Proving the ground-state spin of a seven-site cluster with 13 bonds as a site energy varies

The seven sites have one orbital each, and the 13 bonds are 1–2–3–4–5–6, 1–6, 1–7, 2–5, 2–6, 3–6, 3–7, 4–7 and 5–7. The Hamiltonian is H = −t Σ hᵢⱼ + U Σ nᵢ↑nᵢ↓, where hᵢⱼ = Σσ (c†ᵢσ cⱼσ + h.c.) hops along a bond. Here t = 1 and U = 8, so energies are in units of t.

Let H(λ) be this Hamiltonian with the energy of site 4 raised by λ. E(S) is the finite model's lowest energy with six electrons and total spin S. Which spin is lowest at each point of 2 ≤ λ ≤ 5?

Lower bounds are rounded down, intervals where the spin is proved are rounded inwards, and those that contain a crossing outwards. Percentages come from the printed intervals.

Values on a grid prove nothing in between, but each E is a minimum of functions linear in λ, and so is concave. It therefore lies above the chord through any two lower bounds, between their points, and below the straight line ⟨H(λ)⟩ of any one trial state, whose slope is that state's occupation of the shifted sites. The lower bounds below come from verified Cholesky factorizations (the numbers of multiplets are 490 for S = 0 and 588 for S = 1; 0.9 s in all), and the lines from the lowest state at each point, rounded upwards.

λ | E(0) ≥ | line above E(0) | E(1) ≥ | line above E(1) | other spins ≥
2 | −3.9318 | −5.0785 + 0.5734λ | −4.1332 | −5.3356 + 0.6013λ | −3.2454
3.5 | −3.4056 | −4.1145 + 0.2026λ | −3.4240 | −4.6578 + 0.3526λ | −2.7180
3.7 | −3.3666 | −4.063 + 0.1883λ | −3.3562 | −4.5595 + 0.3253λ | −2.6685
5 | −3.1698 | −3.7744 + 0.121λ | −3.0268 | −3.9979 + 0.1943λ | −2.4263

The lines above E(1) from λ = 2 and 3.5 meet at λ ≈ 2.7254, at a height of −3.6968. The nearest rival chord, under E(0), is at −3.6773 there and clears both ends too, so S = 1 on that whole interval. Between λ = 3.5 and 3.7, the chord under E(0) minus the line −4.6578 + 0.3526λ above E(1) goes from 0.0181 to −0.01342, which gives S = 1 from 3.5 up to 3.614. Between λ = 3.7 and 3.5, the chord under E(1) minus the line −4.063 + 0.1883λ above E(0) goes from 0.01009 to −0.02005, which gives S = 0 from 3.7 down to 3.634. The points were chosen one at a time, each near the middle of a long stretch that was still open. Using every interval's chords and the lines from its two ends, they decide this much:

point added | proved | share of the range left open
2 and 5 | S = 1 on (2, 2.57); S = 0 on (4.43, 5) | 62%
3.5 | S = 1 on (2, 3.59); S = 0 on (3.8, 5) | 7.0%
3.7 | S = 1 on (2, 3.617); S = 0 on (3.634, 5) | 0.57%

The triplet and the singlet cross somewhere in 3.617 ≤ λ ≤ 3.634. At λ = 3.7 their lines' slopes are 0.3253 and 0.1883, so raising λ favours the singlet.